Closed-walk bounds for the Γ-matrix Kitaev model on a four-coordinated tetragonal net, K = (1, 1)

Spins 3/2, each with five anticommuting Hermitian matrices Γ that square to 1, sit on an infinite four-coordinated tetragonal net. Its 3D cell has eight sites (A1 to A8), and A5(1,0,0) is A5 shifted by (1,0,0) cells. Each cell's 16 bonds form two symmetry classes:
class 1, K₁ = 1: A1–A5, A1–A5(1,0,0), A2–A3, A2–A3(0,−1,0), A4–A6, A4–A6(1,0,0), A7–A8, A7–A8(0,1,0) (making chains)
class 2, K₂ = 1: A1–A2, A1–A2(0,1,−1), A3–A4, A3–A4(−1,1,−1), A5–A7, A5–A7(0,0,−1), A6–A8, A6–A8(1,0,1) (making chains)
A site uses a different Γ for each of its bonds in H = Σ K ΓᵢΓⱼ. Bound the ground-state energy per site, e, without assuming a flux sector.

Bounds are rounded outwards (lower ones down, upper ones up). Gaps come from the printed bounds.

Kitaev's mapping turns H into free Majorana fermions with conserved bond signs uᵢⱼ = −uⱼᵢ = ±1. For the best signs, e = −⟨|ε|⟩/2, averaged over the eigenvalues ε of Mᵢⱼ = iKuᵢⱼ. Row sums show |ε| ≤ 4. The moments μₙ = ⟨εⁿ⟩ count closed walks, and odd loops cancel against their reverses. Let w₁, w₂, w₃, w₄, w₅ be the mean product of iu around these loops, from −1 (π flux) to 1:
w₁: A1–A2–A3–A2(0,1,0)–A1(0,0,1)–A5(0,0,1)–A7–A5, 16 octagons a cell
w₂: A1–A2–A3–A4–A6–A8–A7–A5, eight octagons a cell
w₃: A1–A5–A7–A5(0,0,1)–A1(0,0,1)–A5(1,0,1)–A7(1,0,0)–A5(1,0,0), eight octagons a cell
w₄: A1–A2–A3(0,−1,0)–A4(−1,0,−1)–A6(−1,0,−1)–A8–A7–A5, four octagons a cell
w₅: A1–A2–A3–A4(−1,1,−1)–A6(−1,1,−1)–A8(0,1,0)–A7–A5, four octagons a cell
With ΣK² = 4 at A1,
  μ₂ = 4
  μ₄ = 28
  μ₆ = 232
  μ₈ = 2092 + 32w₁ + 16w₂ + 16w₃ + 8w₄ + 8w₅
  μ₁₀ = 19864 + 960w₁ + 480w₂ + 480w₃ + 240w₄ + 240w₅ + 240v
where −1 ≤ v ≤ 1 averages the 96 further loops a cell that 10 steps can trace.

Cauchy–Schwarz gives e ≥ −√μ₂/2 ≥ −1.0000. An even polynomial that touches t = |ε| from above at 1 and 3 uses more:
  171 + 235t² − 23t⁴ + t⁶ − 384t = (t − 1)²(t − 3)²(19 + 8t + t²) ≥ 0.
Averaging gives 384⟨|ε|⟩ ≤ 699 for any flux. So e ≥ −233/256 > −0.9102.

For a trial sector, take u = 1 along each bond as listed, but −1 on A1–A5(1,0,0), A4–A6(1,0,0), A7–A8, A1(0,0,1)–A5(0,0,1), A2(0,0,1)–A3(0,−1,1), A4(0,0,1)–A6(0,0,1), A1(0,0,1)–A2(0,1,0) and A3(0,0,1)–A4(0,0,1), repeated by (1,0,0), (1,−1,1) and (0,1,1). Then w₁ = −1/2, w₂ = 1/2, w₃ = 0, w₄ = −1 and w₅ = −1, and this sector has μ₄ = 28 and μ₆ = 232. Hölder's inequality gives e ≤ −√(μ₂³/μ₄)/2 ≤ −0.7559, and polynomials under |ε| of degree 8, 12 and 32 give −0.8352, −0.8623 and −0.8844. An uncertified band sum is −0.8862.

Any even polynomial above |ε| on [0, 4] bounds e from below once every loop is given its worst flux. A linear program picks one of each degree, and Sturm's theorem checks it. An entry keeps the bound of an earlier polynomial, of the same or a lower degree, where that is higher. The last two columns describe the uncertified optimum, and like the gap they use the loop relations.
degree | loop types | e ≥ | with loop relations | relative gap to −0.8844 | touches at t | w₁, w₂, w₃, w₄
2 | 0 | −1.0000 | −1.0000 | 13% | 2.0 | –
4 | 0 | −0.9533 | −0.9533 | 7.8% | 1.7, 4.0 | –
6 | 0 | −0.9071 | −0.9071 | 2.6% | 1.2, 2.9 | –
8 | 5 | −0.9055 | −0.9024 | 2.0% | 1.1, 2.8, 4.0 | 0, 0, −1, −1
10 | 14 | −0.9010 | −0.8939 | 1.1% | 0.9, 2.3, 3.1 | −0.5, 0.5, 0, −1
12 | 53 | −0.9010 | −0.8931 | 0.98% | 0.9, 2.2, 3.1, 4.0 | −0.33, 0, −0.33, −0.67
14 | 305 | −0.9010 | −0.8929 | 0.96% | 0.9, 2.2, 3.1, 3.6 | −0.33, −0.33, −0.33, −0.33
Two loops of type 1 merge into one of type 3, whose sign is their product. That relation requires −2w₁ − w₃ ≤ 1. Without the relations, the optimum at degree 8 has w₁ = −1 and w₃ = −1, which makes the left side 3.

The best lower bound is the table's entry for degree 14 with loop relations, from a separate polynomial that isn't printed. So −0.8929 ≤ e ≤ −0.8844. The 0.0085 between the bounds is too wide for this energy argument to fix the sign of w₁, w₂ or w₃. Only w₁, w₂ and w₃ were tested in this way.